Ising model on the square bilayer, with J₁, J₁′, J₂, J₂′, J₃ and h

The infinite square bilayer consists of the integer points (x, y, z) with z = 0 or 1, with metric R² = x² + y² + z². Each site has a spin σ = ±1, and H = Σ J σᵢσⱼ − Σ h σᵢ, counting each pair once, with couplings labelled by symmetry class.

class | R² | example | pairs per site
1 | 1 | (0,0,0) to (1,0,0), Δz = 0 | 2
1′ | 1 | (0,0,0) to (0,0,1), Δz = ±1 | 1/2
2 | 2 | (0,0,0) to (1,0,1), Δz = ±1 | 2
2′ | 2 | (0,0,0) to (1,1,0), Δz = 0 | 2
3 | 3 | (0,0,0) to (1,1,1) | 2

Bound the ground-state energy per site, E₀, for (J₁, J₁′, J₂, J₂′, J₃, h) = (3, 1, 1, 1, 1, 1), (4, 4, 2, 1, −1, 19), (4, 3, −1, 1, 1, 22), (4, −1, 2, 2, 1, 14), (5, 2, 2, −1, 2, 24) and (12, 5, 4, 8, 2, 37).

With spatial averages M = ⟨σ⟩ and C = ⟨σᵢσⱼ⟩, the energy per site is E = 2J₁C₁ + (1/2)J₁′C₁′ + 2J₂C₂ + 2J₂′C₂′ + 2J₃C₃ − hM. An inequality that holds in every state of a small cluster can be averaged over all the cluster's symmetry images. That makes it a linear constraint on these moments in any configuration, periodic or not. Below, a, b, c, … are the values on a cluster's sites, in order, and brackets give the classes of their pairs. Each step adds a constraint that the last optimum violates, and minimizes E again. The steps were picked from a wider search, with the final certificate known.

For (3, 1, 1, 1, 1, 1), E = −M + 6C₁ + (1/2)C₁′ + 2C₂ + 2C₂′ + 2C₃. Term by term, E ≥ −27/2 at the moments (M, C₁, C₁′, C₂, C₂′, C₃) = (1, −1, −1, −1, −1, −1).
On the pair a (0,0,0), b (0,0,1) [in class 1′], L₁ = ⟨(1−a)(1−b)⟩ = 1 − 2M + C₁′ ≥ 0. It was −2 at the last optimum; now linear programming gives E ≥ −25/2 at (1, −1, 1, −1, −1, −1).
On (0,0,0), (1,0,0) [in class 1], L₂ = ⟨(1−a)(1−b)⟩ = 1 − 2M + C₁ ≥ 0. It was −2, but (0, −1, −1, −1, −1, −1) still reaches −25/2.
On the right triangle a (0,0,0), b (0,1,0), c (1,0,1) [ab in class 1; ac in 2; bc in 3], ⟨(a+b+c)²⟩ = 3 + 2C₁ + 2C₂ + 2C₃ ≥ 1, as the sum is odd, so L₃ = 1 + C₁ + C₂ + C₃ ≥ 0. It was −2; now E ≥ −17/2 at (0, −1, −1, −1, −1, 1).
On (0,0,0), (1,0,0), (0,1,0) [ab, ac in 1; bc in 2′], (a+b+c)² ≥ 1 gives L₄ = 1 + 2C₁ + C₂′ ≥ 0. It was −2; now E ≥ −9/2 at (1/2, 0, 0, −1, −1, 0).
The certificate is E + 9/2 = (1/2)L₁ + 2L₃ + 2L₄, in which no term is negative. From above, a search of periodic cells suggests σ = −1 only where x + y + z ≡ 0 mod 2 (4-site cell). Per cell 8 of 8, 2 of 2, 0 of 8, 0 of 8 and 8 of 8 pairs are antiparallel, and the moments are (0, −1, −1, 1, 1, −1), so E₀ = −9/2.
Relative to the ordering energy (a uniformly random configuration’s energy minus this one’s), 9/2, the gap went 200%, 178%, 178%, 89%, 0, and dropping one constraint reopens it to 11% (L₁), 89% (L₃) or 89% (L₄). The simpler choice of σ = −1 only where z ≡ 1 mod 2 (2-site cell) has moments (0, 1, −1, −1, 1, −1), so the certificate's nonzero term is L₄ = 4, and it lies 2·4 = 8 above the lower bound.

For (4, 4, 2, 1, −1, 19), E = −19M + 8C₁ + 2C₁′ + 4C₂ + 2C₂′ − 2C₃. With L₁ to L₄, E ≥ −35/2 at (1/2, 0, 0, −1, −1, 1).
On (0,0,0), (1,0,1) [in class 2], L₅ = ⟨(1−a)(1−b)⟩ = 1 − 2M + C₂ ≥ 0. It was −1; now E ≥ −14 at (0, −1, −1, −1, 1, 1).
On (0,0,0), (1,1,0), (0,0,1) [ac in 1′; ab in 2′; bc in 3], (a−b+c)² ≥ 1 gives L₆ = 1 + C₁′ − C₂′ − C₃ ≥ 0. It was −2; now E ≥ −41/3 at (1/3, −1/3, −1/3, −1/3, −1/3, 1).
On the square a (0,0,0), b (1,0,0), c (0,0,1), d (1,0,1) [ab, cd in 1; ac, bd in 1′; ad, bc in 2], ⟨(a+b+c+d−1)²⟩ = 5 − 8M + 4C₁ + 4C₁′ + 4C₂ ≥ 1, so L₇ = 1 − 2M + C₁ + C₁′ + C₂ ≥ 0. It was −2/3; now E ≥ −27/2 at (1/2, 0, 0, 0, −1, 1).
On the sites of L₆, (a+b−c)² ≥ 1 gives L₈ = 1 − C₁′ + C₂′ − C₃ ≥ 0. It was −1; now E ≥ −23/2 at (1/2, 0, 0, 0, −1, 0).
The certificate is E + 23/2 = (3/4)L₁ + (19/4)L₂ + (3/4)L₅ + (13/4)L₇ + 2L₈. Take σ = −1 only at (0,0,0), (1,1,1), with periods (2,0,0), (0,2,0) (8-site cell). Per cell 8 of 16, 2 of 4, 8 of 16, 8 of 16 and 0 of 16 pairs are antiparallel, and the moments are (1/2, 0, 0, 0, 0, 1), so E₀ = −23/2.
Relative to the ordering energy, 23/2, the gap went 52%, 22%, 19%, 17%, 0, and dropping one constraint reopens it to 13% (L₁), 83% (L₂), 13% (L₅), 19% (L₇) or 17% (L₈). The simpler choice of σ = −1 only where x + y ≡ 0 mod 2 (4-site cell) has moments (0, −1, 1, −1, 1, 1), so the certificate's nonzero term is L₁ = 2, and it lies (3/4)·2 = 3/2 above the lower bound.

For (4, 3, −1, 1, 1, 22), E = −22M + 8C₁ + (3/2)C₁′ − 2C₂ + 2C₂′ + 2C₃. With L₁ to L₈, E ≥ −37/2 at (1, 1, 1, 1, −1, −1).
On (0,0,0), (1,1,1) [in class 3], L₉ = ⟨(1−a)(1−b)⟩ = 1 − 2M + C₃ ≥ 0. It was −2; now E ≥ −15 at (1/2, 0, 0, 1, −1, 0).
On (0,0,0), (1,1,0) [in class 2′], L₁₀ = ⟨(1−a)(1−b)⟩ = 1 − 2M + C₂′ ≥ 0. It was −1; now E ≥ −83/6 at (1/3, −1/3, −1/3, 1, −1/3, −1/3).
On (1,0,0), (0,1,0), (0,0,1) [ac, bc in 2; ab in 2′], (a+b−c)² ≥ 1 gives L₁₁ = 1 − 2C₂ + C₂′ ≥ 0. It was −4/3; now E ≥ −25/2 at (1/3, −1/3, −1/3, 1/3, −1/3, −1/3).
On the rectangle a (0,0,0), b (1,1,0), c (0,0,1), d (1,1,1) [ac, bd in 1′; ab, cd in 2′; ad, bc in 3], ⟨(a+b+c+d−1)²⟩ = 5 − 8M + 4C₁′ + 4C₂′ + 4C₃ ≥ 1, so L₁₂ = 1 − 2M + C₁′ + C₂′ + C₃ ≥ 0. It was −2/3; now E ≥ −12 at (1/2, 0, 0, 1/2, 0, 0).
The certificate is E + 12 = (3/4)L₁ + 8L₂ + (5/4)L₉ + (1/4)L₁₀ + L₁₁ + (3/4)L₁₂. Take σ = −1 only at (0,0,0), (1,0,1), with periods (2,0,0), (0,2,0) (8-site cell). Per cell 8 of 16, 2 of 4, 4 of 16, 8 of 16 and 8 of 16 pairs are antiparallel, which matches the optimum, so E₀ = −12.
Relative to the ordering energy, 12, the gap went 54%, 25%, 15%, 4.2%, 0, and dropping one constraint reopens it to 4.2% (L₁), 121% (L₂), 21% (L₉), 1.4% (L₁₀), 8.3% (L₁₁) or 4.2% (L₁₂). For general couplings the multipliers are (J₁′ + h − 4J₁ − 2J₂ − 4J₂′ − 4J₃)/4 on L₁, 2J₁ on L₂, (4J₃ + h − 4J₁ − J₁′ − 2J₂ − 4J₂′)/4 on L₉, (2J₂ + 4J₂′ + h − 4J₁ − J₁′ − 4J₃)/4 on L₁₀, −J₂ on L₁₁ and (4J₁ + J₁′ + 2J₂ + 4J₂′ + 4J₃ − h)/4 on L₁₂. Varying h alone, the proof holds for 21 ≤ h ≤ 25. Below 21 the structure is beaten by σ = −1 only where x + y + z ≡ 0 mod 2 (4-site cell), with moments (0, −1, −1, 1, 1, −1). Above 25 it is beaten by σ = +1 everywhere, with moments (1, 1, 1, 1, 1, 1).

For (4, −1, 2, 2, 1, 14), E = −14M + 8C₁ − (1/2)C₁′ + 4C₂ + 4C₂′ + 2C₃. With L₁ to L₁₂, E ≥ −67/6 at (1/3, −1/3, 1, −1/3, −1/3, −1/3).
On the rectangle a (0,0,0), b (0,1,0), c (1,0,1), d (1,1,1) [ab, cd in 1; ac, bd in 2; ad, bc in 3], ⟨(a+b+c+d−1)²⟩ = 5 − 8M + 4C₁ + 4C₂ + 4C₃ ≥ 1, so L₁₃ = 1 − 2M + C₁ + C₂ + C₃ ≥ 0. It was −2/3; now E ≥ −19/2 at (1/3, −1/3, 1/3, −1/3, −1/3, 1/3).
On the square a (0,0,0), b (1,0,0), c (0,1,0), d (1,1,0) [ab, ac, bd, cd in 1; ad, bc in 2′], ⟨(a+b+c+d−1)²⟩ = 5 − 8M + 8C₁ + 4C₂′ ≥ 1, so L₁₄ = 1 − 2M + 2C₁ + C₂′ ≥ 0. It was −2/3; now E ≥ −8 at (0, 0, 0, −1, −1, 0).
On the sites of L₁₁, (a+b+c)² ≥ 1 gives L₁₅ = 1 + 2C₂ + C₂′ ≥ 0. It was −2; now E ≥ −23/3 at (1/3, 0, 2/3, −1/3, −1/3, 0).
On the regular tetrahedron a (0,0,0), b (1,1,0), c (1,0,1), d (0,1,1) [ac, ad, bc, bd in 2; ab, cd in 2′], ⟨(a+b+c+d−1)²⟩ = 5 − 8M + 8C₂ + 4C₂′ ≥ 1, so L₁₆ = 1 − 2M + 2C₂ + C₂′ ≥ 0. It was −2/3; now E ≥ −15/2 at (1/2, 0, 1, 0, 0, 0).
The certificate is E + 15/2 = L₂ + (1/2)L₉ + (3/2)L₁₃ + (11/4)L₁₄ + (5/4)L₁₆ + (1/2)(1 − C₁′). Take σ = −1 only at (0,0,0), (0,0,1), with periods (2,0,0), (0,2,0) (8-site cell). Per cell 8 of 16, 0 of 4, 8 of 16, 8 of 16 and 8 of 16 pairs are antiparallel, which matches the optimum, so E₀ = −15/2.
Relative to the ordering energy, 15/2, the gap went 49%, 27%, 6.7%, 2.2%, 0, and dropping one constraint reopens it to 13% (L₁₃), 20% (L₁₄) or 2.2% (L₁₆). Dropping just L₂ or L₉ costs nothing. As M = 1/2 − (1/2)L₂ − (1/4)L₉ + (1/4)L₁₃ + (1/8)L₁₄ − (1/8)L₁₆, any configuration within ε of E₀ has 1/2 − (1/2)ε ≤ M ≤ 1/2 + (1/6)ε.

For (5, 2, 2, −1, 2, 24), E = −24M + 10C₁ + C₁′ + 4C₂ − 2C₂′ + 4C₃. With L₁ to L₁₆, E ≥ −14 at (1/2, 0, 0, 0, 1, 0).
The certificate is E + 14 = (13/2)L₂ + (1/2)L₅ + L₇ + (3/2)L₉ + (5/2)L₁₃ + 2(1 − C₂′). Take σ = −1 only at (0,0,0), with periods (1,1,0), (1,−1,0) (4-site cell). Per cell 4 of 8, 1 of 2, 4 of 8, 0 of 8 and 4 of 8 pairs are antiparallel, which matches the optimum, so E₀ = −14.
Relative to the ordering energy, 14, dropping one constraint reopens the gap to 31% (L₂), 2.4% (L₅), 7.1% (L₉) or 12% (L₁₃). Dropping just L₇ costs nothing. For general couplings the multipliers are (4J₁ − J₁′ − 4J₂ − 4J₃ + h)/4 on L₂, (4J₂ + h − 4J₁ − J₁′ − 4J₃)/4 on L₅, J₁′/2 on L₇, (J₁′ + 4J₃ + h − 4J₁ − 4J₂)/4 on L₉, (4J₁ − J₁′ + 4J₂ + 4J₃ − h)/4 on L₁₃ and −2J₂′ on (1 − C₂′). Varying h alone, the proof holds for 22 ≤ h ≤ 34. Below 22 the structure is beaten by σ = −1 only where x + y + z ≡ 0 mod 2 (4-site cell), with moments (0, −1, −1, 1, 1, −1).

For (12, 5, 4, 8, 2, 37), E = −37M + 24C₁ + (5/2)C₁′ + 8C₂ + 16C₂′ + 4C₃. With L₁ to L₁₆, E ≥ −37/2 at (1/2, 0, 0, 0, 0, 0).
On a (0,0,0), b (1,0,0), c (0,1,0), d (1,1,0), e (0,0,1), f (1,0,1), g (0,1,1) [ab, ac, bd, cd, ef, eg in 1; ae, bf, cg in 1′; af, ag, be, ce, df, dg in 2; ad, bc, fg in 2′; bg, cf, de in 3], ⟨(a+b+c+d+e+f+g−2)²⟩ = 11 − 28M + 12C₁ + 6C₁′ + 12C₂ + 6C₂′ + 6C₃ ≥ 1, so L₁₇ = 5 − 14M + 6C₁ + 3C₁′ + 6C₂ + 3C₂′ + 3C₃ ≥ 0. It was −2; now E ≥ −18 at (1/4, 0, 1/2, 0, −1/2, −1/2).
The certificate is E + 18 = (1/2)L₉ + (7/4)L₁₂ + L₁₃ + (43/4)L₁₄ + (11/4)L₁₆ + (1/4)L₁₇. Take σ = −1 only at (0,0,0), (1,0,0), (0,0,1), with periods (2,0,0), (0,2,0) (8-site cell). Per cell 8 of 16, 1 of 4, 8 of 16, 12 of 16 and 12 of 16 pairs are antiparallel, which matches the optimum, so E₀ = −18.
Relative to the ordering energy, 18, the gap went 2.8%, 0, and dropping one constraint reopens it to 6.5% (L₁₂), 1.1% (L₁₃), 29% (L₁₄), 4.0% (L₁₆) or 2.8% (L₁₇). Dropping just L₉ costs nothing. As C₃ = −1/2 − (1/2)L₉ + (3/4)L₁₂ + (3/2)L₁₃ − (1/4)L₁₇, any configuration within ε of E₀ has −1/2 − ε ≤ C₃ ≤ −1/2 + (3/2)ε.

The searches whose results were kept took 0.5 s.